Ground-state bootstrap of a soft mode with two components

On the whole of ℝ², with ħ = 1, H = ½(p_x² + p_y²) + V and
  V = −0.5(x² + y²) − 0.1(x² + y²)² − 0.5x²y² + 0.5(x² + y²)³ − 0.5xy.
Bound the ground energy E₀ on both sides.

Bounds, including derived ones, are rounded outwards (lower ones down, upper ones up). Widths and growth factors come from the printed numbers, and keep two significant digits.

Expanded, V = 0.5x⁶ + 1.5x⁴y² + 1.5x²y⁴ + 0.5y⁶ − 0.1x⁴ − 0.7x²y² − 0.1y⁴ − 0.5x² − 0.5xy − 0.5y². The ground state is invariant under (x, y) → (−x, −y) and (x, y) → (y, x). The partial derivatives of V are
  V_x = 3x⁵ + 6x³y² + 3xy⁴ − 0.4x³ − 1.4xy² − x − 0.5y
  V_y = 3x⁴y + 6x²y³ + 3y⁵ − 1.4x²y − 0.4y³ − 0.5x − y
Stationarity, ⟨[H, O]⟩ = 0, gives
  O = xp_x: ⟨p_x²⟩ = 3⟨x⁶⟩ + 6⟨x⁴y²⟩ + 3⟨x²y⁴⟩ − 0.4⟨x⁴⟩ − 1.4⟨x²y²⟩ − ⟨x²⟩ − 0.5⟨xy⟩
So E₀ = ⟨ε⟩, with ε = 2x⁶ + 6x⁴y² + 6x²y⁴ + 2y⁶ − 0.3x⁴ − 2.1x²y² − 0.3y⁴ − x² − xy − y².

Every state has ⟨O†O⟩ ≥ 0, and the ground state also has ⟨O†[H, O]⟩ ≥ 0, as O cannot lower its energy. For O = ∂_x + W, with a polynomial W, these are ⟨P⟩ ≥ 0 and ⟨N⟩ ≥ 0, where
  P = xV_x + W² − W_x, N = ½V_xx − 2WV_x + 0.5|∇W|², and likewise in the other variables.

From below:
  O = ∂_x + 0.84x − 0.22y + 0.69x³ + 0.05x²y + 0.53xy² + 0.1y³: P₁ = 3.4761x⁶ + 0.069x⁵y + 6.7339x⁴y² + 0.191x³y³ + 3.2909x²y⁴ + 0.106xy⁵ + 0.01y⁶ + 0.7592x⁴ − 0.2196x³y − 0.5316x²y² − 0.0652xy³ − 0.044y⁴ − 2.3644x² − 0.9696xy − 0.4816y² − 0.84
  O = ∂_y − 0.22x + 0.84y + 0.1x³ + 0.53x²y + 0.05xy² + 0.69y³: P₂ = 0.01x⁶ + 0.106x⁵y + 3.2909x⁴y² + 0.191x³y³ + 6.7339x²y⁴ + 0.069xy⁵ + 3.4761y⁶ − 0.044x⁴ − 0.0652x³y − 0.5316x²y² − 0.2196xy³ + 0.7592y⁴ − 0.4816x² − 0.9696xy − 2.3644y² − 0.84
  ε − 0.5P₁ − 0.5P₂ = 0.25695x⁶ − 0.0875x⁵y + 0.9876x⁴y² − 0.191x³y³ + 0.9876x²y⁴ − 0.0875xy⁵ + 0.25695y⁶ − 0.6576x⁴ + 0.1424x³y − 1.5684x²y² + 0.1424xy³ − 0.6576y⁴ + 0.423x² − 0.0304xy + 0.423y² + 0.84
This equals 0.836 + Σ vᵀGv, where the positive pivots of G's Gaussian elimination show that it is a sum of squares:
  v = (y², 1), G = [0.0044, −0.003; −0.003, 0.004], pivots ≈ 0.0044, 0.0020
  v = (y³, xy², x²y, x³, y, x), G = [0.25695, −0.04375, 0.304, 0, −0.331, 0.006; −0.04375, 0.3796, −0.0955, 0.302, 0.0652, −0.389; 0.304, −0.0955, 0.3836, −0.04375, −0.3952, 0.066; 0, 0.302, −0.04375, 0.25695, 0.0052, −0.3288; −0.331, 0.0652, −0.3952, 0.0052, 0.429, −0.0152; 0.006, −0.389, 0.066, −0.3288, −0.0152, 0.423], pivots ≈ 0.26, 0.37, 0.019, 0.0083, 8.9×10⁻⁴, 7.0×10⁻⁴
Hence E₀ ≥ 0.836.

From above:
  O = ∂_x + 3.4x − 0.1y: N₃ = −20.4x⁶ + 0.6x⁵y − 40.8x⁴y² + 1.2x³y³ − 20.4x²y⁴ + 0.6xy⁵ + 10.22x⁴ − 0.08x³y + 18.52x²y² − 0.28xy³ + 1.5y⁴ + 6.2x² + 3.2xy − 0.8y² + 5.285
  O = ∂_y − 0.1x + 3.4y: N₄ = 0.6x⁵y − 20.4x⁴y² + 1.2x³y³ − 40.8x²y⁴ + 0.6xy⁵ − 20.4y⁶ + 1.5x⁴ − 0.28x³y + 18.52x²y² − 0.08xy³ + 10.22y⁴ − 0.8x² + 3.2xy + 6.2y² + 5.285
  −ε − 0.13N₃ − 0.13N₄ = 0.652x⁶ − 0.156x⁵y + 1.956x⁴y² − 0.312x³y³ + 1.956x²y⁴ − 0.156xy⁵ + 0.652y⁶ − 1.2236x⁴ + 0.0468x³y − 2.7152x²y² + 0.0468xy³ − 1.2236y⁴ + 0.298x² + 0.168xy + 0.298y² − 1.3741
This equals −1.8 + Σ vᵀGv:
  v = (y², x², 1), G = [0.2904, 0.2384, −0.3215; 0.2384, 0.2904, −0.3215; −0.3215, −0.3215, 0.4259], pivots ≈ 0.29, 0.095, 0.035
  v = (y³, xy², x²y, x³, y, x), G = [0.652, −0.078, 0.6, 0.054, −0.757, −0.065; −0.078, 0.756, −0.21, 0.6, 0.0884, −0.798; 0.6, −0.21, 0.756, −0.078, −0.798, 0.088; 0.054, 0.6, −0.078, 0.652, −0.0646, −0.757; −0.757, 0.0884, −0.798, −0.0646, 0.941, 0.084; −0.065, −0.798, 0.088, −0.757, 0.084, 0.941], pivots ≈ 0.65, 0.75, 0.18, 0.15, 0.0035, 0.0033
Hence E₀ ≤ 1.8.

Give weight 1 to x and y and weight 3 to each momentum. Both conditions, for all O up to a total weight, and stationarity, for products of two such O, form a semidefinite program in the moments. Its least and greatest ⟨H⟩ bound E₀, and its duals are checked exactly. The width between the bounds is relative to the zero-point energy, E₀ − min V ≈ 1.41.

constraints | free moments | lower | upper | width | seconds
⟨V⟩ with position moments only | 9 | −0.4936 | none | — | 0.02
weight 3, without ⟨O†[H, O]⟩ ≥ 0 | 9 | 0.842 | none | — | 0.03
weight 3 (12 operators) | 12 | 0.842 | 1.50 | 0.47 | 0.06
weight 4 (21 operators) | 21 | 0.877 | 0.941 | 0.045 | 0.1
weight 5 (33 operators) | 31 | 0.9151 | 0.9207 | 0.0040 | 0.2
weight 6 (51 operators) | 42 | 0.917307 | 0.91751 | 1.4×10⁻⁴ | 0.4
weight 7 (75 operators) | 57 | 0.91740305 | 0.91740328 | 1.6×10⁻⁷ | 1

Trial states give E₀ ≤ 0.945 (Hartree product) and E₀ ≤ 0.91740317 (44 oscillator states a variable). The bootstrap's upper bound passes the first at weight 4.

With constraints left out at weight 5, each bound's distance from the opposite end of the best interval, [0.91740305, 0.91740317], grows by the factor in brackets:

restriction | lower | upper
momenta appear in no product | 0.9074 (×4.3) | 1.47 (×170)
no O above weight 3 mixes variables | 0.887 (×13) | 1.17 (×77)
⟨O†O⟩ only without momenta | 0.30 (×270) | 1.09 (×52)
⟨O†[H, O]⟩ ≥ 0 only to weight 4, stationarity kept | 0.9151 (×1.0) | 0.936 (×5.6)
⟨O†O⟩ only to weight 4 | 0.881 (×16) | 0.939 (×6.6)

The same constraints bound other means. The further columns are uncertified.

mean of | certified at weight 5 | a loose optimum at weight 3, without ⟨O†[H, O]⟩ ≥ 0 | Hartree product state
x² | [0.3105, 0.3131] | 0.3065 | 0.30
xy | [0.0224, 0.0242] | 0.017 | 0 within 10⁻⁴
x⁴ | [0.2467, 0.2502] | 0.2765 | 0.23
p_x² | [0.8759, 0.8798] | 0.82 | 0.89

The loose optimum has ⟨x⁴⟩/⟨x²⟩² = 2.94, while the true ratio is in [2.516, 2.596]. O = x + y − 0.11x³ − 0.11x²y − 0.11xy² − 0.11y³ has zero mean, ⟨O[H, O]⟩ ≤ 0.7599 and ⟨O²⟩ ≥ 0.5197, so E₁ − E₀ ≤ 1.463 (diagonalization gives 1.453). The variance of x is at least 0.31, so the dipole sum rule makes its polarizability at least 4 × 0.31² ≥ 0.384.